How low can the lattice energy of rigid-ion SrWO₄ be, over all crystal structures?

Ions are modelled as classical hard spheres with central point charges: Sr²⁺ of radius 1.2 Å, W⁶⁺ of radius 0.6 Å and O²⁻ of radius 1.4 Å. Two ions that don't overlap have the energy Z_i Z_j/r, with r in Å, so the unit is e²/(4πε₀ Å), about 14.4 eV. The radii only define a model, which needn't reproduce a real compound. Bound E₀, the infimum of the Ewald energy per formula unit over all periodic arrangements with the composition SrWO₄, at any density and with any cell.

Bounds are rounded outwards (lower ones down, upper ones up), and the separate crystals' energies up. Gaps come from the printed bounds, as does the final percentage saved, which is rounded up.

Onsager spreads each charge over its ion's surface. By Newton's theorem no pair energy changes, and the total with the self-energies Z²/(2R) is a nonnegative field energy. So E₀ ≥ −(4/1.2 + 36/0.6 + 16/1.4)/2 ≈ −(3.3333 + 60 + 11.4286)/2 ≥ −37.4. Shells of like sign may overlap, since that only lowers their repulsion. So the cations' shells can grow by δ if the anions' shrink by δ. The best δ solves 4/(1.2 + δ)² + 36/(0.6 + δ)² = 16/(1.4 − δ)², and δ = 0.61 gives E₀ ≥ −(4/1.81 + 36/1.21 + 16/0.79)/2 ≈ −(2.2099 + 29.7521 + 20.2532)/2 ≥ −26.11.

The contact distances are Sr–Sr 2.4, Sr–W 1.8, Sr–O 2.6, W–W 1.2, W–O 2, O–O 2.8, and the radius ratios are 0.86 and 0.43. Each structure type (or its antitype) below has its free parameters tuned within a range and is shrunk until ions touch. Only the nearest shells are listed.
type | O around Sr | O around W | touching, to 0.5% | volume (Å³) | E, at most
TlAlF₄ (c/a = 1.72) | 8 at 3.17, 8 at 3.98 | 6 at 2.00, 16 at 4.47 | W–O | 110 | −20.20
zircon (c/a = 0.98) | 4 at 2.60, 4 at 3.32 | 4 at 2.00, 4 at 3.99 | Sr–O, W–O | 135 | −18.67
The first is P4/mmm with a = 4.000 and c/a = 1.72, Sr at (1/2, 1/2, 1/2), W at (0, 0, 0), O at (0, 1/2, 0) and (0, 0, 0.291). Separate crystals, SrO (CsCl type, −2.71) + WO₃ (ReO₃ type, −17.90), give −20.61, which is lower.
The TlAlF₄ type lies 5.91 above the better smearing bound. No shells overlap in it, so all of that is field energy.

More generally, replace each pair energy by a smooth h_ij(r) that is no larger beyond contact. If the matrix of Fourier transforms ĥ_ij(k) is positive semidefinite, the sum of h over all pairs and self-pairs is a sum of squares over k, so E₀ ≥ −[h_SrSr(0) + h_WW(0) + 4h_OO(0)]/2. A semidefinite program takes h_ij as a Gaussian-smoothed pair energy plus a polynomial in r² times a Gaussian, and interval arithmetic verifies it. Its dual is the relaxed optimum, a set of neighbour shells (uncertified, and counted only above 0.02 neighbours) that no crystal need have. Gaps are relative to the best lattice energy found.
method | O touching Sr | O touching W | h_SrSr(0), h_WW(0), h_OO(0) | lower bound | gap | seconds (per Gaussian width)
ionic radii | – | – | 3.333, 60.000, 2.857 | −37.4 | 81% | –
shifted radii | – | – | 2.210, 29.752, 5.063 | −26.11 | 27% | –
degree 3 | 0 | 9.26 | 1.908, 21.795, 5.195 | −22.25 | 8.0% | 0.9
degree 7 | 2.55 | 8.2 | 1.787, 21.803, 4.964 | −21.73 | 5.4% | 2.0
degree 15 | 2.54 | 8.1 | 1.775, 21.795, 4.945 | −21.68 | 5.2% | 4.5
degree 23 | 2.55 | 8.1 | 1.775, 21.794, 4.945 | −21.68 | 5.2% | 7.3
So −21.68 ≤ E₀ ≤ −20.61.

nearest shells | relaxed optimum | TlAlF₄ type
Sr around Sr | 1.88 at 5.85, 230 at 8.93 | 4 at 4.00, 4 at 5.66
W around Sr | 2.97 at 4.28, 3.14 at 6.53 | 8 at 4.45, 16 at 7.20
O around Sr | 2.55 at 2.60, 6.55 at 4.48 | 8 at 3.17, 8 at 3.98
W around W | 10 at 3.69, 3.43 at 4.51 | 4 at 4.00, 4 at 5.66
O around W | 8.1 at 2.00, 26.3 at 3.88 | 6 at 2.00, 16 at 4.47
O around O | 12.2 at 2.80, 12.1 at 4.21 | 6 at 2.83, 0.5 at 2.88
Without the hard cores between like charges, the bound falls to −23.43, and the optimum has O–O pairs at 2.11.

So forming SrWO₄ from the separate crystals above can save at most 5.2% of their lattice energy.